Raising a lower bound for paired electrons, a few operators at a time: 8 electrons in 7 orbitals of the singlet N[C]F

The singlet CH₂FN (SMILES N[C]F). Bond lengths in Å: N–C 1.30; N–H5 1.01. We keep 8 electrons in 7 localized RHF/cc-pVDZ orbitals, and freeze the other 16. Filled in the mean field: 1 = σ(N–H5), 2 = p(F), 3 = π(N–C), 4 = sp(C). Empty: 5 = π*(N–C), 6 = σ*(N–H5), 7 = outer p(N). Outer orbitals lie beyond the valence shells.

We keep only the states in which every orbital is empty or holds a pair (seniority zero), so that each orbital is a pseudospin. Let b_p remove the pair from orbital p, and n_p = b_p†b_p. Operators on different orbitals commute, b_p b_p = 0 and b_p b_p† = 1 − n_p. Then H = Σ ε_p n_p + Σ_(p<q) [V_pq n_p n_q + K_pq (b_p†b_q + b_q†b_p)], where ε is the energy of a pair, V the repulsion of two pairs and K the exchange integral. It is defined by these rounded values, in millihartree, and any others are zero.
ε1 = −6429, ε2 = −5236, ε3 = −5946, ε4 = −5254, ε5 = −5228, ε6 = −4276, ε7 = −3466
V12 = 800, V13 = 2004, V14 = 1092, V15 = 1382, V16 = 2393, V17 = 1967, V23 = 1025, V24 = 1246, V25 = 1391, V26 = 777, V27 = 929, V34 = 1320, V35 = 1548, V36 = 1850, V37 = 1884, V45 = 1924, V46 = 1024, V47 = 1163, V56 = 1287, V57 = 1410, V67 = 1811
K13 = 40, K14 = 1, K15 = 13, K16 = 165, K17 = 19, K23 = 3, K24 = 3, K25 = 40, K27 = 2, K34 = 11, K35 = 94, K36 = 19, K37 = 99, K45 = 72, K46 = 1, K47 = 6, K56 = 7, K57 = 51, K67 = 24

E₀ is the lowest energy of this H for 4 pairs. Leaving out states can only raise the energy, so a lower bound for this H is not one for the whole active space. ⟨H⟩ is linear in the moments, the expectation values of normal-ordered products. As H is real, we can take the state to be real, so that a product and its adjoint have the same moment. Minimizing ⟨H⟩ over all values of the moments that meet a chosen set of necessary conditions is a semidefinite program, and gives a lower bound (the moment or sum-of-squares hierarchy, or bootstrap).

The conditions that we impose are:
- Products of occupations have the moments of some probability distribution over determinants with 4 pairs. Any other moment has the box bounds ±0.5.
- The square O†O has ⟨O†O⟩ ≥ 0 for every real combination O of the operators in a chosen basis, so that their moment matrix ⟨A†B⟩ is positive semidefinite. The basis can hold products of b, b† and n on up to two orbitals. The matrix has a block for each change in the number of pairs: b (with nb), b† (with nb†), b†b (with 1, n and nn), bb and b†b†. A moment enters the program when it first appears in H or in a condition, so a larger basis can bring new unknowns. So we test a candidate on the known part of its matrix, leaving out the operators whose products with it are new moments.

This H is small enough to diagonalize, so we do that first. To make a trial state, we take the main kets of the exact lowest state, and optimize and round their amplitudes. This trial state, which we don't normalize, gives an upper bound. Its kets list the orbitals that hold a pair.
ψ = 500|1 2 3 4⟩ − 50|1 2 3 5⟩ − 43|2 3 4 6⟩ − 42|1 2 4 5⟩ − 21|1 2 4 7⟩ − 11|1 3 4 5⟩ − 5|1 2 4 6⟩ + 4|2 3 5 6⟩ + 4|2 4 5 6⟩ − 2|2 3 4 7⟩ + 2|1 2 5 7⟩ + 2|2 4 6 7⟩
Its energy is U ≈ −15412.569, and its correlation energy, counted from its first ket, is 35. The orbitals hold 1.99, 2.00, 1.98, 1.98, 0.03, 0.01 and 0.00 electrons, each rounded separately. By the gap we mean U minus the lower bound, and by a gain or loss a rise or fall of the lower bound. We also use E₀ to judge our progress and decide when to stop.

We start with an empty basis. The bound is then −16048.

At each step we look for single operators or small groups that would rule out the current minimizer, and shortlist them, mainly by cheap estimates that use ψ. We try each candidate by solving again, and keep the one that raises the bound most per operator. Those that we show or work through are picked afterwards: the winner, and a sample that favours large gains and violations. Choices are made before rounding, and ties or very near ties are broken arbitrarily. Gains, losses and computed bounds follow from the rounded gaps, so a very small gain or loss shows as zero. Moments, matrix entries, weights and other diagnostics are each rounded from unrounded values, so they can disagree in the last digits, or show as zero when small. Numbers are computed in floating point unless they are called proved. Proved bounds are rounded outwards, and the windows between them come from the printed numbers, as do percentages. By the minimizer we mean the optimal moments, taken near their analytic centre if they aren't unique.

The dual solution is a certificate: it writes ⟨H⟩ as the bound plus nonnegative terms, such as weighted squares. A term's slack is its value in ψ, so the slacks add up to the gap and show where the bound, or ψ, falls short. In a tight certificate, an operator's square can therefore have a large weight only if the operator nearly annihilates ψ. A certificate's split into squares isn't unique, so squares that we quote in different places can come from different splits. In tables, O combines the new operators, and perhaps some already in the basis, so that its square has a negative average at the minimizer.

Step 1. The gap is 635. We try 12 candidates, and show 10.
The off-diagonal moments that lower the minimizer's energy most, relative to ψ, are ⟨b1†b6⟩ = −0.5 (−0.09 in ψ; coefficient 330 in ⟨H⟩, counting every term with this moment), ⟨b3†b7⟩ = −0.5 (−0.04 in ψ; coefficient 198 in ⟨H⟩) and ⟨b3†b5⟩ = −0.5 (−0.08 in ψ; coefficient 188 in ⟨H⟩).
add | O | ⟨O†O⟩ | in ψ | gain
n1, b1†b6 | b1†b6 + 0.4 n1 | −0.24 | 0.10 | 150
b3, b5, b7 | b5 + b7 + 0.6 b3 | −1.8 | 0.23 | 227
b5, b6, b7 | b5 + b6 + b7 | −3.0 | 0.04 | 82
b1†, b3†, b4† | b1† + b3† + b4† | −3.0 | 0.04 | 52
b1†, b3†, b6† | b1† + b3† + 0.6 b6† | −1.8 | 0.26 | 209
b1†, b6† | b1† + 0.4 b6† | −0.24 | 0.10 | 150
b1†, n1b6† | b1† + 0.4 n1b6† | −0.24 | 0.10 | 150
b2†, b3†, b4† | b2† + b3† + b4† | −3.0 | 0.04 | 17
b6†, n6b1† | n6b1† + 0.4 b6† | −0.24 | 0.10 | 150
n1b6†, n6b1† | n6b1† + 0.4 n1b6† | −0.24 | 0.10 | 150
We keep b3, b5 and b7. To see why b5 and b3 go together, note that b5|1 2 4 5⟩ = b3|1 2 3 4⟩. These kets have amplitudes −42 and 500 in ψ, so they cancel in b5 + 0.084 b3. Its square averages to 0.010 in ψ, against 0.017 for b5 alone. The new certificate has b3 in the square of b7 + 0.95 b5 + 0.17 b3, with weight 588, and its cross terms with b3 supply all of the coefficient 198 of ⟨b3†b7⟩ in ⟨H⟩.

Step 2. The gap is 408. We try 13 candidates, and show 8.
Off the diagonal, the energy is lowered most by ⟨b1†b6⟩ = −0.5 (−0.09 in ψ; coefficient 330 in ⟨H⟩), ⟨b4†b5⟩ = −0.5 (−0.10 in ψ; coefficient 144 in ⟨H⟩) and ⟨b1†b3⟩ = −0.5 (0.00 in ψ; coefficient 80 in ⟨H⟩).
The minimizer has ⟨b1†b6⟩ = −0.5 (−0.09 in ψ; coefficient 330 in ⟨H⟩), ⟨n6⟩ = 0 and ⟨n1n6⟩ = 0. For O = n6b1† + 0.4 b6†,
⟨O†O⟩ = [⟨n6⟩ − ⟨n1n6⟩] + 0.16[1 − ⟨n6⟩] + 0.8⟨b1†b6⟩ = 0.00 + 0.16 − 0.40 = −0.24, against 0.10 in ψ.
Adding b6† and n6b1† would constrain ⟨b1†b6⟩, whose box-bound term has slack 137. They gain 150.
Other candidates:
add | O | ⟨O†O⟩ | in ψ | gain
n1, b1†b6 | b1†b6 + 0.4 n1 | −0.24 | 0.10 | 150
b1, b6 | b6 + b7 + 0.6 b1 | −1.8 | 0.26 | 233
b2 | b5 + b7 + 0.7 b2 | −0.88 | 0.49 | 40
b4 | b5 + b7 + 0.7 b4 | −0.89 | 0.37 | 80
b4, b6 | b6 + b7 + 0.6 b4 | −1.8 | 0.37 | 131
b6 | b6 + b7 | −1.0 | 0.01 | 50
b1†, b3†, b6† | b1† + b3† + 0.6 b6† | −1.8 | 0.26 | 203
We keep b1 and b6. Note that b6|2 3 4 6⟩ = b1|1 2 3 4⟩. These kets have amplitudes −43 and 500 in ψ, so they cancel in b6 + 0.086 b1. Its square averages to 0.00010 in ψ, against 0.0074 for b6 alone. The new certificate has b1 in the square of b6 + 0.12 b7 + 0.11 b1 + 0.08 b5 + …, with weight 1504, and its cross terms with b1 supply all of the coefficient 330 of ⟨b1†b6⟩ in ⟨H⟩.

Step 3. The gap is 175.0. We try 17 candidates, and show 8.
Terms with most slack, taking at most one from each block: 144(0.5 + ⟨b4†b5⟩) has 58; 80(0.5 + ⟨b2†b5⟩) has 38.
(a) The minimizer has ⟨b4†b6⟩ = −0.5 (0.00 in ψ; coefficient 2 in ⟨H⟩), ⟨b4†b7⟩ = −0.5 (0.00 in ψ; coefficient 12 in ⟨H⟩), ⟨n4⟩ = 0.98, ⟨n6⟩ = 0.01, ⟨n7⟩ = 0.00 and ⟨b6†b7⟩ = 0.00. For O = b6 + b7 + 0.7 b4,
⟨O†O⟩ = ⟨n6⟩ + ⟨n7⟩ + 0.49⟨n4⟩ + 2⟨b6†b7⟩ + 1.4⟨b4†b6⟩ + 1.4⟨b4†b7⟩ = 0.01 + 0.00 + 0.48 + 0.00 − 0.70 − 0.70 = −0.91, against 0.50 in ψ.
Adding b4 would constrain ⟨b4†b5⟩, ⟨b3†b4⟩, ⟨b4†b7⟩, ⟨b1†b4⟩ and ⟨b4†b6⟩, whose box-bound terms have slack 58 + 11 + 6 + 1 + 1 = 77. It gains 82.0.
(b) The minimizer has ⟨b2†b7⟩ = −0.5 (0.00 in ψ; coefficient 4 in ⟨H⟩), ⟨b2†b5⟩ = −0.5 (−0.02 in ψ; coefficient 80 in ⟨H⟩), ⟨n2⟩ = 1, ⟨n5⟩ = 0.02 and ⟨b5†b7⟩ = 0.00. For O = b5 + b7 + 0.7 b2,
⟨O†O⟩ = ⟨n5⟩ + ⟨n7⟩ + 0.49⟨n2⟩ + 2⟨b5†b7⟩ + 1.4⟨b2†b5⟩ + 1.4⟨b2†b7⟩ = 0.02 + 0.00 + 0.49 + 0.00 − 0.70 − 0.70 = −0.89, against 0.49 in ψ.
Adding b2 would bring in the new moments ⟨b1†b2⟩ and ⟨b2†b6⟩, and constrain ⟨b2†b5⟩, ⟨b2†b3⟩ and ⟨b2†b7⟩, whose box-bound terms have slack 38 + 3 + 2 = 43. It gains 39.5.
Gains from other candidates: n4 and b4†b5 → 47.3; n1b3 → 32.2; n3b1 → 26.8; b2†, b3† and b4† → 16.7; b4† and n4b5† → 47.3; b5† and n5b4† → 47.3.
We keep b4. Note that b5|1 2 3 5⟩ = b4|1 2 3 4⟩. These kets have amplitudes −50 and 500 in ψ, so they cancel in b5 + 0.1 b4. Its square averages to 0.0075 in ψ, against 0.017 for b5 alone. The new certificate has b4 in the square of b5 + 0.14 b3 + 0.1 b4 + 0.08 b7 + …, with weight 696, and its cross terms with b4 supply all of the coefficient 144 of ⟨b4†b5⟩ in ⟨H⟩.

Step 4. The gap is 93.0. We try 21 candidates, and show 11.
(a) The minimizer has ⟨b1†b3⟩ = −0.5 (0.00 in ψ; coefficient 80 in ⟨H⟩), ⟨n1⟩ = 1, ⟨n3⟩ = 0.99 and ⟨n1n3⟩ = 0.99. For O = n1b3† + n3b1†,
⟨O†O⟩ = [⟨n1⟩ − ⟨n1n3⟩] + [⟨n3⟩ − ⟨n1n3⟩] + 2⟨b1†b3⟩ = 0.01 + 0.00 − 1.00 = −0.99, against 0.02 in ψ.
Adding n1b3† and n3b1† would constrain ⟨b1†b3⟩, whose box-bound term has slack 36. They gain 35.6.
(b) For O = b1 − 0.9 n3b1 + 0.5 b3,
⟨O†O⟩ = ⟨n1⟩ + 0.81⟨n1n3⟩ + 0.25⟨n3⟩ − 1.8⟨n1n3⟩ + ⟨b1†b3⟩ = 1.00 + 0.80 + 0.25 − 1.78 − 0.50 = −0.23, against 0.27 in ψ.
Adding n3b1 would bring in 4 new moments. It gains 26.8.
(c) The minimizer has ⟨b2†b7⟩ = −0.5 (0.00 in ψ; coefficient 4 in ⟨H⟩), ⟨b2†b5⟩ = −0.5 (−0.02 in ψ; coefficient 80 in ⟨H⟩), ⟨n2⟩ = 1, ⟨n5⟩ = 0.01, ⟨n7⟩ = 0.00 and ⟨b5†b7⟩ = 0.00. For O = b5 + b7 + 0.7 b2,
⟨O†O⟩ = ⟨n5⟩ + ⟨n7⟩ + 0.49⟨n2⟩ + 2⟨b5†b7⟩ + 1.4⟨b2†b5⟩ + 1.4⟨b2†b7⟩ = 0.01 + 0.00 + 0.49 + 0.00 − 0.70 − 0.70 = −0.90, against 0.49 in ψ.
Adding b2 would bring in the new moments ⟨b1†b2⟩ and ⟨b2†b6⟩, and constrain ⟨b2†b5⟩, ⟨b2†b4⟩, ⟨b2†b3⟩ and ⟨b2†b7⟩, whose box-bound terms have slack 38 + 3 + 3 + 2 = 46. It gains 42.0.
Gains from other candidates: n2 and b2†b5 → 38.5; n1b3 → 32.2; n1b4 → 0.4; n3b4 → 1.0; n4b3 → 0.9; b1† and n1b3† → 35.6; b2†, b3† and b4† → 7.2; b3† and n3b1† → 35.6.
We keep b2.

Step 5. The gap is 51.0. We try 29 candidates, and show 7.
Off the diagonal, the energy is lowered most by ⟨b1†b3⟩ = −0.5 (0.00 in ψ; coefficient 80 in ⟨H⟩), ⟨b2†b5⟩ = −0.17 (−0.02 in ψ; coefficient 80 in ⟨H⟩) and ⟨b3†b4⟩ = −0.49 (0.01 in ψ; coefficient 22 in ⟨H⟩).
The minimizer has ⟨b1†b3⟩ = −0.5 (0.00 in ψ; coefficient 80 in ⟨H⟩), ⟨n1⟩ = 1, ⟨n3⟩ = 0.99 and ⟨n1n3⟩ = 0.99. For O = b3 − 0.9 n1b3 + 0.4 b1,
⟨O†O⟩ = ⟨n3⟩ + 0.81⟨n1n3⟩ + 0.16⟨n1⟩ − 1.8⟨n1n3⟩ + 0.8⟨b1†b3⟩ = 0.99 + 0.80 + 0.16 − 1.78 − 0.40 = −0.23, against 0.18 in ψ.
Adding n1b3 would bring in 5 new moments. It gains 32.0.
Other candidates:
add | O | ⟨O†O⟩ | in ψ | gain
n1, b1†b3, n1n3 | b1†b3 + 0.8 n1 − 0.5 n1n3 | −0.70 | 0.10 | 35.2
n2b3 | b3 − 0.9 n2b3 − 0.4 b2 | −0.23 | 0.17 | 1.9
n3b1 | b1 − 0.9 n3b1 + 0.5 b3 | −0.23 | 0.27 | 26.5
n3b2 | b2 − 0.9 n3b2 − 0.5 b3 | −0.23 | 0.26 | 1.5
n4b1 | b1 − 0.9 n4b1 − 0.5 b4 | −0.22 | 0.27 | 0.6
n1b3†, n3b1† | n1b3† + n3b1† | −1.0 | 0.02 | 35.2
We keep n1b3. Note that n1b3|1 2 3 4⟩ = b3|1 2 3 4⟩. So this ket of ψ is annihilated by n1b3 − b3. Its square averages to 0.007 in ψ, against 1.0 for n1b3 alone. The new certificate has n1b3 in the square of b3 − n1b3 + 0.1 b1 + …, with weight 371.

Step 6. The gap is 19.03. We try 29 candidates, and show 8.
Terms with most slack: the square of b3 − 0.94 n1b3 + 0.56 b6 + 0.37 b5 + … with weight 359 has 7.0; 386⟨n1n2n4n5⟩ has 2.7.
(a) The minimizer has ⟨n1b2†b3⟩ = 0.5 (0.00 in ψ; coefficient 0 in ⟨H⟩), ⟨n1⟩ = 0.99, ⟨n3⟩ = 1.00 and ⟨n1n2⟩ = 0.99. For O = b3† − n1b2†,
⟨O†O⟩ = [1 − ⟨n3⟩] + [⟨n1⟩ − ⟨n1n2⟩] − 2⟨n1b2†b3⟩ = 0.00 + 0.00 − 1.00 = −1.00, against 0.01 in ψ.
Adding b3† and n1b2† gains 2.35.
(b) The minimizer has ⟨b2†b5⟩ = −0.178 (−0.02 in ψ; coefficient 80 in ⟨H⟩), ⟨n2⟩ = 1, ⟨n5⟩ = 0.033 and ⟨n2n5⟩ = 0.033. For O = b5 − 0.6 n2b5 + 0.2 b2,
⟨O†O⟩ = ⟨n5⟩ + 0.36⟨n2n5⟩ + 0.04⟨n2⟩ − 1.2⟨n2n5⟩ + 0.4⟨b2†b5⟩ = 0.033 + 0.012 + 0.040 − 0.040 − 0.071 = −0.026, against 0.035 in ψ.
Adding n2b5 would bring in 6 new moments. It gains 4.18.
(c) The minimizer has ⟨n1n3⟩ = 0.99. For O = b2†b1 − b3†b1,
⟨O†O⟩ = [⟨n1⟩ − ⟨n1n2⟩] + [⟨n1⟩ − ⟨n1n3⟩] − 2⟨n1b2†b3⟩ = 0.00 + 0.00 − 1.00 = −1.00, against 0.01 in ψ.
Adding b2†b1 and b3†b1 gains 2.35.
Gains from other candidates: n2b1 → 0.71; n2b4 → 1.13; n3b1 → 3.22; b2†, b4† and n1b3† → 4.58; n1b2† and n2b3† → 2.35.
We keep n2b5. The new certificate has n2b5 in the square of b5 − n2b5 + …, with weight 1050.

If a square averages to −v at the minimizer, forcing it up to zero should raise the bound by about kv²/2, where k is its stiffness. A new operator often gains more than that, since it allows other squares too. One extra solve gives the stiffness of every square: 1/k = gᵀ(∇²Φ)⁻¹g, where g is the gradient of that average with respect to the independent moments, and Φ = −μ Σ log det is the interior-point solver's barrier, summed over the blocks and scalar inequalities, at the central path's point with μ = gap/200. These estimates can be a poor guide, so we leave them out at steps where box bounds account for much of the gap, and out of a step's table, or its set of worked examples, if that has an estimate far above the gap.

Step 7. The gap is 14.85. We try 32 candidates, and show 10.
Off the diagonal, the energy is lowered most by ⟨b3†b4⟩ = −0.5 (0.01 in ψ; coefficient 22 in ⟨H⟩), ⟨b1†b3⟩ = −0.10 (0.00 in ψ; coefficient 80 in ⟨H⟩), ⟨b1†b6⟩ = −0.105 (−0.085 in ψ; coefficient 330 in ⟨H⟩) and ⟨b2†b4⟩ = −0.5 (0.00 in ψ; coefficient 6 in ⟨H⟩).
add | lowest eigenvector of the enlarged matrix | eigenvalue −v | eigenvector's square in ψ | k | kv²/2 | gain
1, b3†b4, n1n4 | 0.7 b3†b4 − 0.4 n1n4 + 0.6 | −0.37 | 0.039 | 63 | 4.3 | 1.25
b3†b1, b4†b1 | 0.7 b3†b1 + 0.7 b4†b1 | −0.45 | 0.017 | 39 | 3.9 | 1.12
n1b2 | 0.7 b2 − 0.6 n1b2 − 0.3 b1 − 0.2 n2b5 + … | −0.12 | 0.12 | 35 | 0.25 | 0.32
n2b3 | 0.8 n2b3 − 0.5 n1b3 − 0.3 b3 + 0.2 b2 + … | −0.041 | 0.044 | 110 | 0.09 | 0.25
n3b1 | 0.5 b1 + 0.5 b3 − 0.5 n3b1 − 0.5 n1b3 | −0.045 | 0.0057 | 4700 | 4.8 | 3.40
n3b5 | 0.6 n3b5 − 0.5 b5 − 0.4 n2b5 − 0.3 n1b3 + … | −0.0079 | 0.0018 | 29000 | 0.90 | 0.66
b1†, b2†, b4† | 0.6 b2† − 0.6 b1† + 0.6 b4† | −1.0 | 0.01 | 8.0 | 4.0 | 1.45
b1†, n1b3† | 0.7 n1b3† + 0.7 b1† | −0.089 | 0.0090 | 1300 | 5.1 | 3.40
n1b3†, n3b1† | 0.7 n1b3† + 0.7 n3b1† | −0.089 | 0.0090 | 1300 | 5.1 | 3.40
b1†b3†, b1†b6† | 0.7 b1†b3† − 0.7 b1†b6† | −0.010 | 0.0001 | 72000 | 3.6 | 3.45
We keep n3b1.

Step 8. The gap is 11.45. We try 32 candidates, and show 8.
Terms with most slack: the square of b3 − 0.93 n1b3 + 0.46 b5 + 0.28 b6 + … with weight 367 has 2.9; 382⟨n1n2n4n5⟩ has 2.6.
add | eigenvector | −v | in ψ | k | kv²/2 | gain
b3†b1, b4†b1 | 0.7 b3†b1 + 0.7 b4†b1 | −0.48 | 0.017 | 48 | 5.5 | 1.17
n1b2 | 0.7 b2 − 0.6 n1b2 − 0.2 n2b5 − 0.2 b1 + … | −0.13 | 0.13 | 26 | 0.22 | 0.35
n1b4 | 0.7 b4 − 0.6 n1b4 − 0.2 b1 − 0.1 n3b1 + … | −0.10 | 0.11 | 26 | 0.13 | 0.33
n1b6 | 0.8 b6 − 0.5 n1b6 + 0.07 b1 + … | −0.0071 | 0.00034 | 160000 | 4.0 | 3.17
n3b6 | 0.8 n3b6 + 0.5 b6 + 0.08 n3b1 + 0.07 b1 + … | −0.018 | 0.0008 | 25000 | 4.1 | 3.17
b3†, n3b4† | 0.7 b3† + 0.7 n3b4† | −0.49 | 0.018 | 50 | 6.0 | 1.19
n3b4†, n4b3† | 0.7 n4b3† + 0.7 n3b4† | −0.49 | 0.018 | 50 | 6.0 | 1.19
b1b3, b3b6 | b3b6 + 0.1 b1b3 | −0.011 | 0.0004 | 65000 | 3.9 | 3.17
We keep n1b6.

Step 9. The gap is 8.28. We try 31 candidates, and show 9.
(a) The minimizer has ⟨b3†b4⟩ = −0.5 (0.01 in ψ; coefficient 22 in ⟨H⟩), ⟨n4⟩ = 0.98 and ⟨n3n4⟩ = 0.98. For O = b4† + n4b3†,
⟨O†O⟩ = [1 − ⟨n4⟩] + [⟨n4⟩ − ⟨n3n4⟩] + 2⟨b3†b4⟩ = 0.02 + 0.00 − 1.00 = −0.98, against 0.04 in ψ.
Adding b4† and n4b3† would give the enlarged matrix the lowest eigenvalue −0.49, whose eigenvector's square has stiffness 77, which suggests a gain of 9.2, except that a gain can't exceed the gap. They gain 1.22.
(b) The minimizer has ⟨b2†b4⟩ = −0.5 (0.00 in ψ; coefficient 6 in ⟨H⟩), ⟨b1†b2⟩ = 0.5 (0.00 in ψ; coefficient 0 in ⟨H⟩), ⟨b1†b4⟩ = 0.45 (0.00 in ψ; coefficient 2 in ⟨H⟩), ⟨n1⟩ = 0.99 and ⟨n2⟩ = 1.00. For O = b1† − b2† − b4†,
⟨O†O⟩ = [1 − ⟨n1⟩] + [1 − ⟨n2⟩] + [1 − ⟨n4⟩] − 2⟨b1†b2⟩ − 2⟨b1†b4⟩ + 2⟨b2†b4⟩ = 0.01 + 0.00 + 0.02 − 1.00 − 0.90 − 1.00 = −2.87, against 0.02 in ψ.
Adding b1†, b2† and b4† would give eigenvalue −1.0 and stiffness 8.4, so we expect 4.2. They gain 1.44.
(c) The minimizer has ⟨n3⟩ = 1.00. For O = b4 − 0.9 n3b4 + 0.4 b3,
⟨O†O⟩ = ⟨n4⟩ + 0.81⟨n3n4⟩ + 0.16⟨n3⟩ − 1.8⟨n3n4⟩ + 0.8⟨b3†b4⟩ = 0.98 + 0.79 + 0.16 − 1.76 − 0.40 = −0.23, against 0.18 in ψ.
Adding n3b4 would bring in 6 new moments, and give eigenvalue −0.12 and stiffness 270, so we expect 1.9. It gains 1.12.
Gains from other candidates: n3, b3†b4 and n3n4 → 1.22; n1b2 → 0.31; n1b4, n3b4 and n4b3 → 1.56; n2b4 → 0.66; n4b1 → 0.29; n3b4† and n4b3† → 1.22.
We keep n3b4. Note that n3b4|1 2 3 4⟩ = b4|1 2 3 4⟩. So this ket of ψ is annihilated by n3b4 − b4. Its square averages to 0.009 in ψ, against 1.0 for n3b4 alone. The new certificate has n3b4 in the square of b4 − n3b4 + 0.05 b3, with weight 29.

Step 10. The gap is 7.16. We try 30 candidates.
Terms with most slack: the square of b5 + 0.23 b7 + 0.16 b4 + 0.16 b3 + … with weight 618 has 2.4; 289⟨n1n2n4n5⟩ has 2.0.
As a check, we then solve for each operator not yet in block b, with these gains: n1b2 → 0.32; n1b4 → 0.34; n1b5 → 0.01; n1b7 → 0.00; n2b1 → 0.36; n2b3 → 0.25; n2b4 → 0.67; n2b6 → 0.21; n2b7 → 0.00; n3b2 → 0.25; n3b5 → 2.89; n3b6 → 0.00; n3b7 → 0.03; n4b1 → 0.27; n4b2 → 0.52; n4b3 → 0.10; n4b5 → 0.04; n4b6 → 0.01; n4b7 → 0.07; n5b1 → 0.01; n5b2 → 0.01; n5b3 → 0.14; n5b4 → 0.00; n5b6 → 0.18; n5b7 → 0.00; n6b1 → 0.00; n6b2 → 0.00; n6b3 → 0.02; n6b4 → 0.00; n6b5 → 0.05; n6b7 → 0.00; n7b1 → 0.02; n7b2 → 0.00; n7b3 → 0.00; n7b4 → 0.09; n7b5 → 0.00; n7b6 → 0.00.
The best of these is also the best of our candidates. We keep n3b5.

Step 11. The gap is 4.27. We try 32 candidates, and show 11.
Terms with most slack: the square of b5 + 0.59 b7 + 0.36 b4 − 0.26 n3b4 + … with weight 350 has 1.5; 1.0(0.5 − ⟨b1†b2⟩) has 0.5; 0.75(0.5 − ⟨b1†b4⟩) has 0.38.
(a) The minimizer has ⟨b1†b2⟩ = 0.5 (0.00 in ψ; coefficient 0 in ⟨H⟩), ⟨n1⟩ = 0.99, ⟨n2⟩ = 1.00 and ⟨n1n2⟩ = 0.99. For O = n1b2† − n2b1†,
⟨O†O⟩ = [⟨n1⟩ − ⟨n1n2⟩] + [⟨n2⟩ − ⟨n1n2⟩] − 2⟨b1†b2⟩ = 0.00 + 0.01 − 1.00 = −0.99, against 0.01 in ψ.
Adding n1b2† and n2b1† would give eigenvalue −0.50 and stiffness 23, so we expect 2.9. They gain 0.52.
(b) The minimizer has ⟨n3b1†b2⟩ = 0.5 (0.00 in ψ; coefficient 0 in ⟨H⟩), ⟨n3b1†b4⟩ = 0.50 (0.00 in ψ; coefficient 0 in ⟨H⟩), ⟨n3⟩ = 0.99, ⟨n1n3⟩ = 0.99, ⟨n2n3⟩ = 0.99, ⟨n3n4⟩ = 0.98 and ⟨n3b2†b4⟩ = −0.15. For O = b1†b3 − 0.8 b2†b3 − 0.8 b4†b3,
⟨O†O⟩ = [⟨n3⟩ − ⟨n1n3⟩] + 0.64[⟨n3⟩ − ⟨n2n3⟩] + 0.64[⟨n3⟩ − ⟨n3n4⟩] − 1.6⟨n3b1†b2⟩ − 1.6⟨n3b1†b4⟩ + 1.28⟨n3b2†b4⟩ = 0.00 + 0.00 + 0.01 − 0.80 − 0.80 − 0.19 = −1.78, against 0.02 in ψ.
Adding b1†b3, b2†b3 and b4†b3 would give eigenvalue −0.78 and stiffness 5.9, so we expect 1.8. They gain 0.88.
(c) For O = b1 − 0.9 n2b1 − 0.4 b2,
⟨O†O⟩ = ⟨n1⟩ + 0.81⟨n1n2⟩ + 0.16⟨n2⟩ − 1.8⟨n1n2⟩ − 0.8⟨b1†b2⟩ = 0.99 + 0.80 + 0.16 − 1.78 − 0.40 = −0.23, against 0.17 in ψ.
Adding n2b1 would bring in 5 new moments, and give eigenvalue −0.17 and stiffness 53, so we expect 0.77. It gains 0.51.
Gains from other candidates: b1†b3 and b2†b3 → 0.51; n1b2 → 0.45; n1b2, n2b1 and n3b2 → 0.56; n1b4 → 0.37; n4b1 → 0.32; n4b3 → 0.36; b2† and n2b1† → 0.51; b1†b2† and b1†b6† → 0.50.
We keep n2b1. The new certificate has n2b1 in the square of b1 − 0.99 n2b1 + 0.31 n1b6 − 0.08 b5 + …, with weight 46.

Step 12. The gap is 3.76. We try 30 candidates.
Off the diagonal, the energy is lowered most by ⟨b1†b5⟩ = −0.07 (0.00 in ψ; coefficient 26 in ⟨H⟩), ⟨b2†b3⟩ = −0.27 (0.00 in ψ; coefficient 6 in ⟨H⟩), ⟨b3†b4⟩ = −0.06 (0.01 in ψ; coefficient 22 in ⟨H⟩) and ⟨b3†b7⟩ = −0.049 (−0.042 in ψ; coefficient 198 in ⟨H⟩).
As a check, we then solve for each operator not yet in block b, with these gains: n1b2 → 0.01; n1b4 → 0.37; n1b5 → 0.00; n1b7 → 0.01; n2b3 → 0.04; n2b4 → 0.10; n2b6 → 0.01; n2b7 → 0.04; n3b2 → 0.04; n3b6 → 0.01; n3b7 → 0.04; n4b1 → 0.32; n4b2 → 0.09; n4b3 → 0.37; n4b5 → 0.12; n4b6 → 0.00; n4b7 → 0.00; n5b1 → 0.01; n5b2 → 0.01; n5b3 → 0.03; n5b4 → 0.32; n5b6 → 0.09; n5b7 → 0.50; n6b1 → 0.01; n6b2 → 0.00; n6b3 → 0.08; n6b4 → 0.00; n6b5 → 0.00; n6b7 → 0.00; n7b1 → 0.01; n7b2 → 0.00; n7b3 → 0.00; n7b4 → 0.00; n7b5 → 0.43; n7b6 → 0.00.
The best of these is also the best of our candidates. We keep n5b7.

Step 13. The gap is 3.26. We try 31 candidates, and show 10.
add | eigenvector | −v | in ψ | k | kv²/2 | gain
b3†b1, b4†b1 | 0.7 b4†b1 + 0.7 b3†b1 | −0.078 | 0.017 | 1000 | 3.0 | 0.52
n2b3 | 0.8 n2b3 − 0.4 b3 − 0.4 n1b3 − 0.3 b2 + … | −0.068 | 0.066 | 12 | 0.03 | 0.06
n4b1 | 0.8 n4b1 − 0.3 n2b1 − 0.3 b1 − 0.3 n3b1 + … | −0.19 | 0.22 | 14 | 0.25 | 0.32
n4b2 | 0.5 n3b4 − 0.5 b4 + 0.5 b2 − 0.4 n4b2 + … | −0.010 | 0.0052 | 1900 | 0.10 | 0.11
n4b3 | 0.6 n4b3 − 0.5 b4 + 0.5 n3b4 − 0.3 n1b3 + … | −0.046 | 0.013 | 2900 | 3.1 | 0.55
n2b1†, n1b4†, n4b1† | 0.7 n1b4† − 0.5 n4b1† − 0.5 n2b1† | −0.70 | 0.012 | 4.5 | 1.1 | 0.37
n1b3†, n1b4† | 0.7 n1b4† + 0.7 n1b3† | −0.078 | 0.017 | 1000 | 3.0 | 0.52
n1b4†, n4b1† | 0.7 n4b1† − 0.7 n1b4† | −0.49 | 0.009 | 9.1 | 1.1 | 0.37
n1b4†, n4b3† | 0.7 n1b4† + 0.7 n4b3† | −0.078 | 0.017 | 1000 | 3.0 | 0.52
b1†b5†, b1†b6† | 0.7 b1†b5† − 0.7 b1†b6† | −0.0060 | 0.0036 | 41000 | 0.74 | 0.46
We keep n4b3.

Step 14. The gap is 2.705. We try 32 candidates, and show 10.
Terms with most slack: the square of b5 + 0.34 b7 + 0.22 b6 + 0.16 b3 + … with weight 550 has 1.0; 0.72(0.5 − ⟨n2b1†b4⟩) has 0.36; 26⟨n2n3n4n6⟩ has 0.19.
add | eigenvector | −v | in ψ | k | kv²/2 | gain
b1†b4, n1n2, n1n4 | 0.7 b1†b4 − 0.6 n1n2 + 0.4 n1n4 | −0.38 | 0.030 | 16 | 1.2 | 0.369
n1b4 | 0.7 n1b4 − 0.4 b4 − 0.4 n3b4 + 0.1 n2b1 + … | −0.17 | 0.20 | 20 | 0.29 | 0.383
n2b3 | 0.8 n2b3 − 0.4 b2 − 0.3 n4b3 − 0.3 b3 + … | −0.18 | 0.17 | 7.2 | 0.12 | 0.205
n2b4 | 0.7 n2b4 − 0.4 b4 + 0.3 n3b5 + 0.3 b5 + … | −0.015 | 0.020 | 95 | 0.011 | 0.084
n4b1 | 0.8 n4b1 − 0.3 n2b1 − 0.3 b1 − 0.3 n3b1 + … | −0.19 | 0.22 | 17 | 0.31 | 0.424
b4†, n4b1† | 0.7 n4b1† − 0.7 b4† | −0.49 | 0.009 | 11 | 1.3 | 0.368
n2b1†, n1b4†, n4b1† | 0.7 n1b4† − 0.5 n4b1† − 0.5 n2b1† | −0.70 | 0.012 | 5.4 | 1.3 | 0.368
n1b4†, n4b1† | 0.7 n4b1† − 0.7 n1b4† | −0.49 | 0.009 | 11 | 1.3 | 0.368
n3b2†, n4b3† | 0.7 n3b2† + 0.7 n4b3† | −0.50 | 0.006 | 3.5 | 0.44 | 0.215
b1†b4†, b1†b6† | 0.7 b1†b6† + 0.7 b1†b4† | −0.040 | <0.0001 | 1000 | 0.80 | 0.359
We keep n4b1. The new certificate has n4b1 in the square of n1b3 − 0.97 b1 + 0.87 n3b1 + 0.34 n4b1 + …, with weight 40.

Step 15. The gap is 2.281. We try 31 candidates, and show 9.
add | eigenvector | −v | in ψ | k | kv²/2 | gain
b2†b4, b3†b4 | 0.7 b2†b4 + 0.7 b3†b4 | −0.50 | 0.006 | 4.0 | 0.50 | 0.250
n2b3 | 0.8 n2b3 − 0.4 b2 − 0.3 n4b3 − 0.3 b3 + … | −0.18 | 0.17 | 8.4 | 0.14 | 0.240
n2b4 | 0.7 n2b4 − 0.4 b4 + 0.3 n3b5 + 0.3 b5 + … | −0.016 | 0.022 | 96 | 0.012 | 0.097
n3b2 | 0.7 b2 − 0.6 n3b2 + 0.2 n2b5 + 0.2 n4b3 + … | −0.13 | 0.13 | 16 | 0.14 | 0.249
n4b2 | 0.5 n2b5 + 0.5 n4b2 − 0.5 b2 − 0.3 n2b1 + … | −0.014 | 0.0083 | 92 | 0.009 | 0.038
n1b2†, n2b3†, n4b2† | 0.7 n2b3† + 0.5 n4b2† + 0.5 n1b2† | −0.70 | 0.007 | 2.1 | 0.51 | 0.251
n3b2†, n4b3† | 0.7 n3b2† + 0.7 n4b3† | −0.50 | 0.006 | 4.0 | 0.50 | 0.250
n4b2†, n4b3† | 0.7 n4b2† + 0.7 n4b3† | −0.50 | 0.006 | 4.0 | 0.50 | 0.250
b2†b3†, b3†b5† | 0.7 b2†b3† − 0.7 b3†b5† | −0.035 | 0.0009 | 620 | 0.38 | 0.216
We keep n3b2. The new certificate has n3b2 in the square of n3b5 − 0.46 b5 + 0.1 n3b4 + 0.05 n3b2 + …, with weight 1329.

Step 16. The gap is 2.032. We try 29 candidates, and show 9.
add | eigenvector | −v | in ψ | k | kv²/2 | gain
b2†b3, b4†b3 | 0.7 b2†b3 + 0.7 b4†b3 | −0.28 | 0.007 | 11 | 0.43 | 0.377
n1b2 | 0.5 n4b1 + 0.5 n1b2 − 0.5 n2b1 − 0.4 b2 + … | −0.0081 | 0.0057 | 45 | 0.001 | 0.007
n1b4 | 0.6 n4b1 − 0.6 n1b4 + 0.3 b4 + 0.3 n3b4 + … | −0.055 | 0.010 | 48 | 0.073 | 0.049
n2b4 | 0.8 n2b4 − 0.5 b4 − 0.4 n3b4 − 0.1 b2 + … | −0.057 | 0.061 | 67 | 0.11 | 0.336
n4b2 | 0.7 n4b2 − 0.4 b2 − 0.3 n3b2 − 0.3 n2b5 + … | −0.061 | 0.061 | 68 | 0.13 | 0.377
n5b1 | 0.5 b7 + 0.5 n5b7 + 0.5 n5b1 + 0.2 n4b1 + … | −0.0076 | 0.0022 | 1700 | 0.049 | 0.043
b4†, n4b2† | 0.7 n4b2† + 0.7 b4† | −0.29 | 0.007 | 10 | 0.42 | 0.370
n3b2†, n2b4†, n4b2† | 0.7 n2b4† + 0.5 n4b2† + 0.5 n3b2† | −0.41 | 0.008 | 5.3 | 0.45 | 0.385
n2b4†, n4b2† | 0.7 n4b2† + 0.7 n2b4† | −0.29 | 0.007 | 10 | 0.42 | 0.370
We keep n4b2.

Step 17. The gap is 1.655. We try 28 candidates, and show 12.
Terms with most slack: the square of b1 − 0.96 b5 − 0.88 n1b3 − 0.73 n3b1 + … with weight 52 has 0.78.
(a) The minimizer has ⟨n5b1†b7⟩ = −0.0081 (0.000 in ψ; coefficient 0 in ⟨H⟩), ⟨n7⟩ = 0.002, ⟨n1n5⟩ = 0.016 and ⟨n5n7⟩ = 0.0001. For O = n5b7 + 0.7 b7 + 0.7 n5b1,
⟨O†O⟩ = ⟨n5n7⟩ + 0.49⟨n7⟩ + 0.49⟨n1n5⟩ + 1.4⟨n5n7⟩ + 2.38⟨n5b1†b7⟩ = 0.0001 + 0.0010 + 0.0078 + 0.0001 − 0.0193 = −0.0103, against 0.0093 in ψ.
Adding n5b1 would bring in 8 new moments, and give eigenvalue −0.0077 and stiffness 1800, so we expect 0.053. It gains 0.045.
(b) The minimizer has ⟨b1†b4⟩ = 0.09 (0.00 in ψ; coefficient 2 in ⟨H⟩), ⟨n1⟩ = 0.99, ⟨n4⟩ = 0.99 and ⟨n1n4⟩ = 0.98. For O = n1b4† − n4b1†,
⟨O†O⟩ = [⟨n1⟩ − ⟨n1n4⟩] + [⟨n4⟩ − ⟨n1n4⟩] − 2⟨b1†b4⟩ = 0.010 + 0.010 − 0.180 = −0.160, against 0.017 in ψ.
Adding n1b4† and n4b1† would give eigenvalue −0.084 and stiffness 29, so we expect 0.10. They gain 0.041.
(c) The minimizer has ⟨n2b1†b4⟩ = 0.09 (0.00 in ψ; coefficient 0 in ⟨H⟩), ⟨n2⟩ = 1.00, ⟨n1n2⟩ = 0.99 and ⟨n2n4⟩ = 0.99. For O = b1†b2 − b4†b2,
⟨O†O⟩ = [⟨n2⟩ − ⟨n1n2⟩] + [⟨n2⟩ − ⟨n2n4⟩] − 2⟨n2b1†b4⟩ = 0.010 + 0.010 − 0.180 = −0.160, against 0.017 in ψ.
Adding b1†b2 and b4†b2 would give eigenvalue −0.081 and stiffness 27, so we expect 0.089. They gain 0.037.
Gains from other candidates: n1b4 → 0.047; n2b3 → 0.021; n2b4 → 0.012; n2b6 → 0.026; n3b7 → 0.043; n4b5 → 0.204; n4b6 → 0.048; b4† and n4b1† → 0.040; b1†b3†, b1†b5† and b1†b6† → 0.239.
We keep n4b5. The new certificate has n4b5 in the square of n3b5 + 0.92 n4b5 + 0.45 n2b5 − 0.42 b5 + …, with weight 373.

With 20 operators added, the bound is −15414.020 and the gap is 1.451. We stop here to keep the program small.

Gains from completing one block: b†b → 1.381; b → 0.721; b† → 1.381; bb → 0.091; b†b† → 0.308.
Putting every allowed operator into the basis would leave a gap of 0.070.

The sum-of-squares certificate for the conditions that we chose, rounded to rational numbers and verified in exact arithmetic, proves E₀ ≥ −15414.021. These are some of its main squares:
weight | operator | slack
2170 | b7 + 0.05 b3 + … | 0.04
1879 | b6 − 0.21 n1b6 + 0.09 b1 + … | 0.02
1322 | b5 − 0.57 n3b5 − 0.35 n2b5 − 0.11 n4b5 + … | 0.20
758 | n3b5 + 0.35 n4b5 − 0.15 n2b5 + 0.08 n3b4 + … | 0.12
213 | n4b5 + 0.68 n2b5 + 0.14 b3 + 0.14 b4 + … | 0.22

With the trial state, we have proved −15414.021 ≤ E₀ ≤ −15412.568, a window of 1.453, or 4.2% of ψ's correlation energy. Our earlier diagonalization gave E₀ ≈ −15412.638, so the lower bound is off by 1.383 and the upper by 0.070.